Two equal rooms joined by three doors

The hard box 0 < x < 20, 0 < y < 10 has a thin hard wall at x = 10, open for 0 < y < 1, 2 < y < 3 and 6 < y < 10. Bound the lowest levels of the continuum −∇².

Bounds, including those on the lowest level's shift, are rounded outwards (lower ones down, upper ones up). Gaps and the shift come from the printed numbers.

Without the wall, the first levels are π²/80 = 0.1234 and π²/50 = 0.19739. With the doors shut, the first is π²/50 = 0.19739. At energy E, the mode sin qy with q = mπ/10 has κ = √(q² − E), and with unit value at the wall and zero at both ends, its slope drops there by D = 2κ coth 10κ.

Weinstein's method lowers the levels by relaxing ψ = 0 on the wall to the single condition ∫gψ dy = 0. Take g = 2 on (1, 1.25), 2 on (1.25, 1.75), 4 on (1.75, 2), 5 on (3, 3.25), 4 on (3.25, 5.75) and 12 on (5.75, 6), so that G = ∫g sin qy dy = [2 cos(q) + 2 cos(7q/4) − 4 cos(2q) + 5 cos(3q) − cos(13q/4) + 8 cos(23q/4) − 12 cos(6q)]/q. At E = 0.186:

m | κ | D | G | G²/D ≤
1 | 0.2954724i | −3.1255 | 14.7326 | −69.44
2 | 0.45693 | 0.9141 | 4.423 | 21.41
3 | 0.8380 | 1.676 | −6.3835 | 24.32
4 | 1.1803 | 2.361 | 0.171 | 0.02
5 | 1.5104 | 3.021 | 4.061 | 5.46
6 | 1.835 | 3.670 | −0.668 | 0.13
7 | 2.1564 | 4.313 | 0.415 | 0.04
8 | 2.476 | 4.952 | 2.235 | 1.01
9 | 2.7943 | 5.589 | −3.449 | 2.13
10 | 3.112 | 6.224 | −4.845 | 3.78

The later terms add at most 6.46, for a total of at most −4.68. A negative total means that the constraint removes the one level below E, so λ₁ ≥ 0.186. From above, let ψ solve −∇²ψ = Eψ in each room. Across the doors it is piecewise linear, with 0 at the ends and 0 at 0.5, 2 at 2.5, 5 at 6.5 and 6 at 8. Its transform is F = [−4 sin(2q) + 8 sin(5q/2) − 4 sin(3q) − 10 sin(6q) + 28/3 sin(13q/2) + 11/3 sin(8q)]/q². At E = 0.189:

m | κ | D | F | F²D ≤
1 | 0.300506i | −4.3746 | 10.4397 | −476.7
2 | 0.45363 | 0.9075 | −12.079 | 132.5
3 | 0.8362 | 1.6724 | 9.5935 | 154.0
4 | 1.179 | 2.358 | −1.766 | 7.4
5 | 1.5094 | 3.019 | −3.3462 | 33.9
6 | 1.834 | 3.668 | 1.543 | 8.8
7 | 2.1557 | 4.311 | −0.669 | 2.0
8 | 2.4754 | 4.951 | −1.247 | 7.7
9 | 2.794 | 5.588 | 0.987 | 5.5
10 | 3.1114 | 6.223 | 1.756 | 19.2

The later terms add at most 56.3, for a total of at most −49.4. This has the sign of ∫|∇ψ|² − Eψ², so λ₁ ≤ 0.189. With several functions of each kind the sums become matrices, whose negative eigenvalues count the levels. The first row below starts afresh, with a constant g on each piece of wall and a single hat function in each door, and later rows subdivide these, most finely near the wall's tips. Levels that the first row already fixes to within 0.05% are left out.

functions g, ψ | λ₁ | λ₃ | λ₄ | λ₁'s gap/shift | time
2, 3 | 0.1848 to 0.1906 | 0.403 to 0.444 | 0.4825 to 0.4901 | 57% | 90 ms
10, 8 | 0.18681 to 0.18771 | 0.4249 to 0.4295 | 0.4878 to 0.4892 | 8.8% | 0.1 s
20, 19 | 0.18706 to 0.18727 | 0.4260 to 0.4271 | 0.4882 to 0.4886 | 2.1% | 0.2 s
42, 43 | 0.187147 to 0.187169 | 0.4264 to 0.4266 | 0.4883 to 0.4885 | 0.22% | 0.4 s

The shift of λ₁ from the shut room is 0.01022 to 0.01025, and the table divides by the first. This shift is also the splitting from the lowest odd state, since that ignores the doors.